Which solvable potential comes closest to a Coulomb potential with an exponential core?

In the continuum in three dimensions, H = −½∇² + V(r) in atomic units, with V(r) = −1/r + 10e^(−0.5r). With n radial nodes, bound the levels (n = 0, ℓ = 1), (n = 1, ℓ = 0), (n = 1, ℓ = 1) and (n = 2, ℓ = 0) by pointwise comparison with solvable potentials. Errors, in brackets, are relative to the binding energy.

Bounds are rounded outwards (lower ones down, upper ones up). Errors and the gap come from the printed numbers.

Let U be V plus the centrifugal term. If U − W ≥ c everywhere, min–max puts each level above c plus W's level, and U − W ≤ c puts it below. Each c is proved in interval arithmetic, for rounded parameters. Only some of the forms tried are listed. On each side the last is the best, leaving aside any that barely improves on a simpler one. Errors are measured from the middle of the node count's interval.

For n = 0, ℓ = 1, U = −1/r + 10e^(−0.5r) + 1/r², and a validated node count gives −0.040794 < E < −0.040793.
- The Kratzer form, W = ½[s(s − 1)/r² − b/r], has the level ½[−b²/(2n + 2s)²]. With s = 1.99 and b = 0.538: W = 0.98505/r² − 0.269/r and U − W ≥ −0.04325, tightest at r ≈ 15. Adding ½[−(0.538/3.98)²] ≈ −0.00914 gives E ≥ −0.0524 (28%).
- The Morse form, W = ½[α²b²(e^(−2α(r − s)) − 2e^(−α(r − s)))], has the level ½[−α²(b − n − ½)²] if b > n + ½, on the whole line, which only lowers it. With α = 0.18, s = 14.2 and b = 1.24: W = 0.02490912[e^(−0.36(r − 14.2)) − 2e^(−0.18(r − 14.2))] and U − W ≥ −0.032599, tightest at r ≈ 12 and 20. Adding ½[−(0.18·0.74)²] ≈ −0.0088711 gives E ≥ −0.04148 (1.7%).
- Kratzer, with s = 9.44 and b = 10.3: W = 39.8368/r² − 5.15/r and U − W ≤ 0.11194, tightest at r ≈ 18. Adding ½[−(10.3/18.88)²] ≈ −0.14881 gives E ≤ −0.0368 (9.8%).
- The Eckart form, W = ½[s(s − 1)α²/sinh²(αr) − bα coth(αr)], has the level ½[−b²/(2n + 2s)² − α²(n + s)²] if b > 2α(n + s)². With α = 0.039, s = 10.1 and b = 13.7: W = 0.069897555/sinh²(0.039r) − 0.26715 coth(0.039r) and U − W ≤ 0.26937, tightest at r ≈ 6.4 and 17. Adding ½[−(13.7/20.2)² − 0.3939²] ≈ −0.307568 gives E ≤ −0.0381 (6.6%).
The gap is 8.3%. This is how far the two best curves lie from U:
r | 11 | 14 | 18 | 24 | 30
probability inside r | 3% | 16% | 48% | 86% | 98%
Morse, below | 0.00062 | 0.00027 | 0.00016 | 0.00054 | 0.00319
Eckart, above | 0.00801 | 0.00210 | 0.00016 | 0.00503 | 0.01047

For n = 1, ℓ = 0, U = −1/r + 10e^(−0.5r), and a validated node count gives −0.02600 < E < −0.02599.
- The Pöschl–Teller form, W = ½[α²s(s − 1)/sinh²(αr) − α²b(b + 1) sech²(αr)], has the level ½[−α²(b − s − 2n)²] if b > s + 2n. With α = 0.041, s = 0.94 and b = 8.26: W = −0.0000474042/sinh²(0.041r) − 0.0642878278 sech²(0.041r) and U − W ≥ −0.01612, tightest at r ≈ 16 and 44. Adding ½[−(0.041·5.32)²] ≈ −0.02379 gives E ≥ −0.0400 (54%).
- Pöschl–Teller, with α = 0.036, s = 6.82 and b = 13.7: W = 0.0257206752/sinh²(0.036r) − 0.13050072 sech²(0.036r) and U − W ≤ 0.0002, tightest at r ≈ 4.0, 28 and ∞. Adding ½[−(0.036·4.88)²] ≈ −0.01543 gives E ≤ −0.0152 (42%).
- Kratzer, with s = 8.23 and b = 6.01: W = 29.75145/r² − 3.005/r and U − W ≤ 0.03379, tightest at r ≈ 4.8 and 30. Adding ½[−(6.01/18.46)²] ≈ −0.05300 gives E ≤ −0.0192 (26%).
- Eckart, with α = 0.021, s = 8.67 and b = 7.83: W = 0.01466300745/sinh²(0.021r) − 0.082215 coth(0.021r) and U − W ≤ 0.08224, tightest at r ≈ 5.1, 26 and ∞. Adding ½[−(7.83/19.34)² − 0.20307²] ≈ −0.10257 gives E ≤ −0.0203 (22%).

For n = 1, ℓ = 1, U = −1/r + 10e^(−0.5r) + 1/r², and a validated node count gives −0.02422 < E < −0.02421.
- Pöschl–Teller, with α = 0.045, s = 1.98 and b = 7.56: W = 0.001964655/sinh²(0.045r) − 0.06552252 sech²(0.045r) and U − W ≥ −0.01786, tightest at r ≈ 16 and 38. Adding ½[−(0.045·3.58)²] ≈ −0.01298 gives E ≥ −0.0309 (28%).
- Morse, with α = 0.13, s = 14.9 and b = 2.08: W = 0.03655808[e^(−0.26(r − 14.9)) − 2e^(−0.13(r − 14.9))] and U − W ≥ −0.02279, tightest at r ≈ 12 and 32. Adding ½[−(0.13·0.58)²] ≈ −0.00284 gives E ≥ −0.0257 (6.1%).
- Pöschl–Teller, with α = 0.034, s = 6.95 and b = 13.9: W = 0.023901745/sinh²(0.034r) − 0.11970958 sech²(0.034r) and U − W ≤ 0.00013, tightest at r ≈ 4.0, 30 and ∞. Adding ½[−(0.034·4.95)²] ≈ −0.01416 gives E ≤ −0.0140 (42%).
- Kratzer, with s = 8.31 and b = 5.82: W = 30.37305/r² − 2.91/r and U − W ≤ 0.03106, tightest at r ≈ 4.7 and 31. Adding ½[−(5.82/18.62)²] ≈ −0.04885 gives E ≤ −0.0177 (27%).
- Eckart, with α = 0.02, s = 8.73 and b = 7.56: W = 0.01349658/sinh²(0.02r) − 0.0756 coth(0.02r) and U − W ≤ 0.07567, tightest at r ≈ 27 and ∞. Adding ½[−(7.56/19.46)² − 0.1946²] ≈ −0.09440 gives E ≤ −0.0187 (23%).

For n = 2, ℓ = 0, U = −1/r + 10e^(−0.5r), and a validated node count gives −0.01715 < E < −0.01714.
- Pöschl–Teller, with α = 0.044, s = 0.94 and b = 7.74: W = −0.0000545952/sinh²(0.044r) − 0.0654828768 sech²(0.044r) and U − W ≥ −0.01769, tightest at r ≈ 16 and 39. Adding ½[−(0.044·2.8)²] ≈ −0.00759 gives E ≥ −0.0253 (48%).
- The pseudoharmonic form, W = ½[s(s − 1)/r² + b²r²], has the level ½[b(4n + 2s + 1)]. With s = 6.55 and b = 0.00147: W = 18.17625/r² + 0.00000108045r² and U − W ≤ −0.02207, tightest at r ≈ 87. Adding ½[0.00147·22.1] ≈ 0.01624 gives E ≤ −0.0058 (66%).
- Pöschl–Teller, with α = 0.017, s = 6.61 and b = 18: W = 0.00535836345/sinh²(0.017r) − 0.049419 sech²(0.017r) and U − W ≤ 0.0001, tightest at r ≈ 3.8, 54 and ∞. Adding ½[−(0.017·7.39)²] ≈ −0.00789 gives E ≤ −0.0077 (55%).
- Kratzer, with s = 7.75 and b = 4.24: W = 26.15625/r² − 2.12/r and U − W ≤ 0.01199, tightest at r ≈ 4.4 and 47. Adding ½[−(4.24/19.5)²] ≈ −0.02364 gives E ≤ −0.0116 (32%).

By these comparisons, the step from (n = 0, ℓ = 1) up to (n = 1, ℓ = 0) is between −0.002 and 0.022, which leaves their order open.